The terms of spin 1 of f¹⁰ with a reversed quadrupole force: a test of Hund's first rule by pair counting

Ten electrons occupy the 14 states of one l = 3 shell, without spin–orbit coupling. They interact with the Slater–Condon parameters F₂ = −10, F₄ = 9 and F₆ = 1 (F₂ = F²/225, F₄ = F⁴/1089, F₆ = F⁶/7361.64, and F⁰ is dropped). Bound E, the lowest of the 22 terms of spin 1, and compare it with the term that Hund's rules pick.

After allowing for any numerical error, bounds are rounded outwards (lower ones down, upper ones up). Gaps and percentages come from the printed numbers.

H = Σ V_λ n_λ, where n_λ counts the pairs of orbital angular momentum λ, and the V_λ for λ = 0, 1, … are
¹S: 60 F₂ + 198 F₄ + 1716 F₆ = 2898
³P: 45 F₂ + 33 F₄ − 1287 F₆ = −1440
¹D: 19 F₂ − 99 F₄ + 715 F₆ = −366
³F: −10 F₂ − 33 F₄ − 286 F₆ = −483
¹G: −30 F₂ + 97 F₄ + 78 F₆ = 1251
³H: −25 F₂ − 51 F₄ − 13 F₆ = −222
¹I: 25 F₂ + 9 F₄ + F₆ = −168
Hund's term ⁵I occurs once and contains the determinant with m = 3, …, −3 up and m = 3, 2, 1 down. That has n₀ = 3/7, n₁ = 30/7, n₂ = 15/7, n₃ = 32/3, n₄ = 27/7, n₅ = 379/21 and n₆ = 39/7, so E(⁵I) = −10983. Likewise m = 3, 2, 1, 0, −1, −2 up and m = 3, 2, 1, 0 down is a ³M state with n₀ = 3/7, n₁ = 27/7, n₂ = 15/7, n₃ = 29/3, n₄ = 318/77, n₅ = 367/21 and n₆ = 562/77, so E ≤ −9705.

Minimizing ⟨H⟩ over mean n_λ ≥ 0, under conditions that every state obeys, bounds E from below. Of the 45 pairs, spin 1 makes Y = n₁ + n₃ + n₅ = S(S + 1)/2 + 3·10·8/8 = 31 triplets. So E ≥ −49764, at n₁ = 31 and n₂ = 14. The squares of the charge and spin multipoles of rank k ≤ 6 can't be negative: G_k = 10 + 2 Σ R_k n_λ ≥ 0 and G′_k = 30 + 2 (Σ_(λ odd) − 3 Σ_(λ even)) R_k n_λ ≥ 0, with the 6j symbol R_k = 7(−1)^λ{3 3 λ; 3 3 k}. The four holes form pairs too. In a channel of w = 2λ + 1 (singlet) or 3(2λ + 1) (triplet) states, reordering the operators counts h_λ = n_λ + w(1 − 2·10/14) ≥ 0 of them, so n₀ ≥ 3/7, n₁ ≥ 27/7, n₂ ≥ 15/7, n₃ ≥ 9, n₄ ≥ 27/7, n₅ ≥ 99/7 and n₆ ≥ 39/7. With v particles unpaired (the seniority), the quasi-spin Casimir gives n₀ = (10 − v)(6 − v)/28. The levels divide into 3 with v = 2 and 19 with v = 4, so n₀ ≤ 8/7.

Each step imposes the violated condition that raises the bound most. Only the closest runners-up are named, and bounds come from the unrounded minima.
1. G₆ = 10 + (1716 n₀ − 1287 n₁ + 715 n₂ − 286 n₃ + 78 n₄ − 13 n₅ + n₆)/858 is −149/6 there. Imposing G₆ ≥ 0 gives E ≥ −29394, at n₁ = 68/7, n₂ = 14 and n₃ = 149/7. In its place, n₅ ≥ 99/7 would give −32538, G′₆ (which was −52) would give −33418 and G₁ (which was −68) would give −33507.
2. Imposing n₄ ≥ 27/7 gives E ≥ −20808, at n₁ = 559/77, n₂ = 71/7, n₃ ≈ 23.74 and n₄ = 27/7. In its place, G′₆ (which was −27) would give −22339, G₁ (which was −50) would give −23505 and G₄ (which was −7.9) would give −24450.
3. Imposing n₆ ≥ 39/7 gives E ≥ −15902, at n₁ = 23/7, n₂ = 32/7, n₃ = 194/7, n₄ = 27/7 and n₆ = 39/7. In its place, G₁ (which was −44) would give −16758.
4. Imposing n₀ ≥ 3/7 gives E ≥ −14913, at n₀ = 3/7, n₁ = 26/7, n₂ = 29/7, n₃ = 191/7, n₄ = 27/7 and n₆ = 39/7. In its place, n₁ ≥ 27/7 would give no gain.
5. Imposing n₁ ≥ 27/7 gains nothing, but moves the minimum to n₀ = 3/7, n₁ = 27/7, n₂ = 29/7, n₃ = 559/21, n₄ = 27/7, n₅ = 11/21 and n₆ = 39/7.
6. Imposing n₅ ≥ 99/7 gains nothing, but moves the minimum to n₀ = 3/7, n₁ = 53/7, n₂ = 29/7, n₃ = 65/7, n₄ = 27/7, n₅ = 99/7 and n₆ = 39/7.
7. G₁ = 10 − (12 n₀ + 11 n₁ + 9 n₂ + 6 n₃ + 2 n₄ − 3 n₅ − 9 n₆)/6 is −6.10 there. Imposing G₁ ≥ 0 gains nothing, but moves the minimum to n₀ = 3/7, n₁ = 435/49, n₂ = 29/7, n₃ = 67/21, n₄ = 27/7, n₅ ≈ 18.93 and n₆ = 39/7.
8. Imposing n₃ ≥ 9 gives E ≥ −13725, at n₀ = 3/7, n₁ ≈ 6.88, n₂ ≈ 2.79, n₃ = 9, n₄ = 27/7, n₅ ≈ 15.12 and n₆ ≈ 6.92. In its place, G₃ (which was −11) would give −13794.
Now all 20 hold. The linear program's multipliers give a certificate, in which no term after the first is negative in this sector. Using Σ n_λ = 45,
H = −672522/49 + (24453/49) G₆ + 1749 h₄ + 2784 h₀ + (1431/7) G₁ + (1431/7) h₃ + (1110/7) (Y − 31) ≥ −672522/49.

The best S = 1 vector in 27 determinants, with n_λ ≈ 0.45, 5.54, 3.07, 10.23, 3.96, 15.23, 6.51, gives E ≤ −12258. Its excess of 1467 over −13725 comes from the certificate's terms (multiplier times value in the unrounded state), led by (24453/49)·1.87 for G₆ (64%), (1431/7)·1.23 for h₃ (17%), 1749·0.106 for h₄ (13%), 2784·0.0223 for h₀ (4%) and (1431/7)·0.167 for G₁ (2%). The linear program (1 ms) leaves a gap of 115% of 1275, that vector's distance to ⁵I. For O cubic in the fermion operators, O†O + OO† ≥ 0 has no three-body part. These T1 and T2 conditions (90 ms) raise the bound to −13253 (gap 78%).
So −2270 ≤ E − E(⁵I) ≤ −1275, with the lower bound from the run with T1 and T2, whose own certificate isn't printed. The trial state proves that ⁵I isn't the ground term.

Lower and upper bounds on the lowest term of each spin, measured from ⁵I:
S | how many | linear program | + T1, T2 | at most
2 | 5 | −2175 | −1910 | −1565
1 | 22 | −2742 | −2270 | −1275
0 | 20 | −2733 | −2403 | −1899
These bounds leave S = 2, 1 or 0 open for the ground state.